The three lowest ³D° levels of C⁴⁺, with the repulsion screened at κ = 0.2

Two electrons move in continuous space around a fixed nucleus of charge 6. In atomic units,
H = p₁²/2 + p₂²/2 − 6/r₁ − 6/r₂ + exp(−0.2r₁₂)/r₁₂.
The ³D° sector has L = 2, odd parity and antisymmetry in the positions of 1 and 2. It has no s orbitals, so its continuum starts at E∞ = −4.5, the 2p energy of C⁵⁺. Enclose its lowest levels E₁ ≤ E₂ ≤ E₃, relative to the binding energies Bₖ = E∞ − Eₖ, taking the bound on E₄ from a homotopy.

Bounds and the final ranges are rounded outwards (lower ends down, upper ends up), but Ritz values along the path to the nearest. Gaps, shortfalls and margins come from the printed numbers, unless stated otherwise.

The start. Dropping exp(−0.2r₁₂)/r₁₂ leaves the hydrogenic H(0), whose lowest ³D° levels are at least −6.5000 (2p3d), −5.6250 (2p4d), −5.2200 (2p5d), −5.0000 (2p6d), −4.8674 (2p7d), −4.7813 (2p8d), −4.7223 (2p9d), −4.6800 (2p10d), −4.6488 (2p11d), −4.6250 (2p12d) and −4.6066 (2p13d).

The homotopy. H(t) = H(0) + t × exp(−0.2r₁₂)/r₁₂ increases with t, so a lower bound on a level holds for all later t. Each step picks a t at which level j is still under the known bound ρ on level j + 1, and bounds level j by Temple's inequality, Eⱼ ≥ ⟨H⟩ − σ²/(ρ − ⟨H⟩), for a function of 179 terms with variance σ². It starts from H(0)'s level 5, and rounds each bound down:
t | known | ⟨H(t)⟩ | σ² | new
1 | E₅ ≥ −4.8674 | −4.94350 | 9.20e-7 | E₄ ≥ −4.9436
So the index falls from 5 to 4, and that level's Ritz value at t = 1 is −4.9435.

The lowest Ritz values along the path, in the homotopy's space of 179 terms:
t | E₁ | E₂ | E₃ | E₄
0 | −6.5000 | −5.6250 | −5.2200 | −5.0000
0.25 | −6.3876 | −5.5731 | −5.1933 | −4.9850
0.5 | −6.2803 | −5.5235 | −5.1677 | −4.9706
0.75 | −6.1780 | −5.4763 | −5.1432 | −4.9568
1 | −6.0808 | −5.4314 | −5.1199 | −4.9435

Temple and Lehmann. Take the bound on E₄ as ρ = −4.9436. No level lies between E₃ and ρ, so (H − E₃)(H + 4.9436) ≥ 0. Any ψ with ⟨H⟩ < −4.9436 and variance σ² then gives E₃ ≥ ⟨H⟩ − σ²/(−4.9436 − ⟨H⟩). Temple's bound uses the third Rayleigh–Ritz function, and Lehmann's the function that maximizes the right-hand side, among
ψ = [Aw₂P(Ω) + Aw₁P(Ω − 2)] exp(−3r₁ − 1.3r₂) + Aw₂P(Ω − 2) exp(−4.5r₁ − 4.5r₂) − (1 ↔ 2),
where wⱼ = xⱼ + iyⱼ, A = w₁z₂ − z₁w₂, and each P(n) is any polynomial of degree n in r₁, r₂, r₁₂ (absent for n < 0). The table gives the Ritz upper bound, that function's variance, the two lower bounds, and the gap from Lehmann to Ritz.
Ω | terms | Ritz | σ² | Temple | Lehmann | gap/B₃ | seconds
1 | 4 | −2.40 | 8.60 | – | – | – | 0.04
2 | 12 | −5.029 | 0.1768 | −7.1 | −5.44 | 0.66 | 0.1
3 | 28 | −5.114 | 0.0171 | −5.22 | −5.132 | 0.029 | 0.3
4 | 55 | −5.11968 | 0.00128 | −5.1270 | −5.12047 | 0.0013 | 0.6
5 | 96 | −5.119900 | 4.28e-5 | −5.12015 | −5.119945 | 7.3e-5 | 1
6 | 154 | −5.1199057 | 1.66e-6 | −5.1199152 | −5.1199087 | 4.8e-6 | 3
Up to Ω = 1 the Ritz value exceeds −4.9436, so no lower bound is given. Interval arithmetic certifies −5.1199087 ≤ E₃ ≤ −5.1199057, and the upper bound gives the scale B₃ ≈ 0.6199.

A certificate of 10 terms:
ψ = (1 + 0.165r₁₂ − 0.428r₂² − 0.0908r₂r₁₂ + 0.0912r₂³ + 0.00544r₂r₁₂²) Aw₂ exp(−3r₁ − 1.3r₂) + (0.114 − 0.0312r₂) Aw₁ exp(−3r₁ − 1.3r₂) + (2r₂ + 1.82r₁) Aw₂ exp(−4.5r₁ − 4.5r₂) − (1 ↔ 2)
has ⟨H⟩ ≈ −5.1113 and σ² ≈ 0.00465. Subtracting 0.00465/0.1677 gives E₃ ≥ −5.140, which is 0.032 B₃ short of the upper bound. Refitting without each term in turn, with unrounded coefficients, multiplies the shortfall by 12, 2.4, 15, 2.0, 16, 1.5, 1.5, 1.3, 1.6, 1.4.

What mattered for E₃. With the space at Ω = 5 restricted in one way at a time, the unrounded bounds lie this far from the unrounded Ritz value at Ω = 6, in units of B₃:
restriction | terms | Ritz above | Lehmann below
full space | 96 | 7.8e-6 | 6.3e-5
without exp(−4.5r₁ − 4.5r₂) | 76 | 2.5e-5 | 4.7e-4
no r₁₂ in P | 41 | 8.8e-4 | 0.023
even powers of r₁₂ in P | 60 | 1.4e-4 | 0.011
P linear in r₁₂ | 68 | 1.6e-5 | 9.5e-4
P quadratic in r₁₂ | 84 | 8.0e-6 | 1.0e-4
only the factor Aw₂ | 76 | 1.2e-5 | 1.2e-4

Level 2. The lower bound on E₃, rounded down, now serves as ρ = −5.12, with
ψ = [Aw₂P(Ω) + Aw₁P(Ω − 2)] exp(−3r₁ − 1.6r₂) + Aw₂P(Ω − 2) exp(−4.5r₁ − 4.5r₂) − (1 ↔ 2).
Ω | terms | Ritz | σ² | Temple | Lehmann | gap/B₂ | seconds
1 | 4 | −5.34 | 0.1188 | −5.88 | −5.88 | 0.58 | 0.07
2 | 12 | −5.426 | 0.01594 | −5.479 | −5.444 | 0.019 | 0.2
3 | 28 | −5.43120 | 0.00104 | −5.4346 | −5.43202 | 8.8e-4 | 0.4
4 | 55 | −5.431359 | 4.64e-5 | −5.43151 | −5.431431 | 7.7e-5 | 0.7
5 | 96 | −5.43136235 | 3.08e-6 | −5.4313723 | −5.4313688 | 6.9e-6 | 2
6 | 154 | −5.43136246 | 2.08e-7 | −5.43136313 | −5.43136293 | 5.0e-7 | 3
At Ω = 2, by the unrounded values, Lehmann gives up about 0.0035 in ⟨H⟩ to cut σ² from 0.01594 to 0.00626. So −5.43136293 ≤ E₂ ≤ −5.43136246, and the upper bound gives the scale B₂ ≈ 0.9314.

A certificate of 9 terms:
ψ = (1 − 0.27r₂ + 0.084r₁₂ − 0.067r₁r₂ − 0.032r₂r₁₂ + 0.065r₁r₁₂ − 0.034r₂³ + 0.025r₁r₂² − 0.024r₁r₂r₁₂) Aw₂ exp(−3r₁ − 1.6r₂) − (1 ↔ 2)
has ⟨H⟩ ≈ −5.43048 and σ² ≈ 0.00173. Subtracting 0.00173/0.31048 gives E₂ ≥ −5.4361, which is 0.0051 B₂ short of the upper bound. Refitted without each term in turn, the shortfall grows by factors of 30, 5.3, 2.0, 1.7, 1.7, 1.7, 19, 1.5, 1.5.

Uncertified moments of three trial functions for E₂, where a cusp is the mean logarithmic slope of ψ/A at contact:
function | Ritz, Ω = 2 | Lehmann, Ω = 2 | Ritz, Ω = 6
⟨r₁⟩ = ⟨r₂⟩ | 2.313 | 2.234 | 2.426
⟨r₁₂⟩ | 3.893 | 3.742 | 4.115
⟨1/r₁₂⟩ | 0.3285 | 0.3492 | 0.3132
cusp in r₁ (Kato's value: −3) | −3.031 | −3.008 | −3.000

Level 1. The lower bound on E₂, rounded down, now serves as ρ = −5.432, with
ψ = [Aw₂P(Ω) + Aw₁P(Ω − 2)] exp(−3r₁ − 2.2r₂) + Aw₂P(Ω − 2) exp(−4.5r₁ − 4.5r₂) − (1 ↔ 2).
Ω | terms | Ritz | σ² | Temple | Lehmann | gap/B₁ | seconds
0 | 1 | −5.96 | 0.233 | −6.41 | −6.41 | 0.28 | 0.03
1 | 4 | −6.071 | 0.0294 | −6.118 | −6.096 | 0.016 | 0.05
2 | 12 | −6.080565 | 0.00184 | −6.0835 | −6.08128 | 4.5e-4 | 0.2
3 | 28 | −6.080841 | 1.11e-4 | −6.08102 | −6.080907 | 4.2e-5 | 0.4
4 | 55 | −6.0808492 | 7.42e-6 | −6.080861 | −6.0808573 | 5.1e-6 | 0.7
5 | 96 | −6.08084946 | 9.01e-7 | −6.0808509 | −6.08085047 | 6.4e-7 | 2
So −6.08085047 ≤ E₁ ≤ −6.08084946, and the upper bound gives the scale B₁ ≈ 1.581.

A certificate of 8 terms:
ψ = (1 + 0.2r₂ + 0.19r₁₂ + 0.2r₂² − 0.082r₁r₂ + 0.086r₁r₁₂ − 0.028r₁₂²) Aw₂ exp(−3r₁ − 2.2r₂) + (−0.022r₁₂) Aw₁ exp(−3r₁ − 2.2r₂) − (1 ↔ 2)
has ⟨H⟩ ≈ −6.079272 and σ² ≈ 0.00134. Subtracting 0.00134/0.647272 gives E₁ ≥ −6.08135, which is 3.2e-4 B₁ short of the upper bound. Refitted without each term in turn, the shortfall grows by factors of 260, 4.5, 14, 19, 4.6, 4.2, 3.9, 1.4.

Where the slack in E₁ is. By quadrature, each range of the larger distance holds these shares of the Ritz function's probability and variance:
max(r₁, r₂) | probability at Ω = 4 | σ² at Ω = 2 | σ² at Ω = 4
below 0.3 | < 0.1% | 4.7% | 2.0%
0.3 to 0.9 | 2.4% | 48.8% | 36.0%
0.9 to 2 | 50.6% | 23.4% | 50.4%
2 to 5 | 46.8% | 21.5% | 10.7%
above 5 | 0.2% | 1.6% | 0.9%

What the starting level buys:
start at t = 0 | steps in t | E₄ ≥ | margin over E₃'s upper bound, in B₃
E₄ ≥ −5 | none | −5 | 0.19
E₅ ≥ −4.8674 | 1 | −4.9436 | 0.28
E₆ ≥ −4.7813 | 1, 1 | −4.9436 | 0.28
E₇ ≥ −4.7223 | 1, 1, 1 | −4.9436 | 0.28
E₈ ≥ −4.68 | 1, 1, 1, 1 | −4.9436 | 0.28
E₉ ≥ −4.6488 | 1, 1, 1, 1, 1 | −4.9436 | 0.28
E₁₀ ≥ −4.625 | 1, 1, 1, 1, 1, 1 | −4.9436 | 0.28
E₁₁ ≥ −4.6066 | 1, 1, 1, 1, 1, 1, 1 | −4.9436 | 0.28

What follows. One unit of energy is about 27.211 eV, and the approximate values come from the lower ends. The last 2 columns show how far each lower bound falls short of the best upper one, divided by that level's scale.
k | Bₖ | ≈ Bₖ in eV | H(0) | Lehmann
1 | 1.58084946 to 1.58085047 | 43.0 | 0.27 | 6.4e-7
2 | 0.93136246 to 0.93136293 | 25.3 | 0.21 | 5.0e-7
3 | 0.6199057 to 0.6199087 | 16.9 | 0.16 | 4.8e-6
The fourth ³D° level is bound by at most 0.45.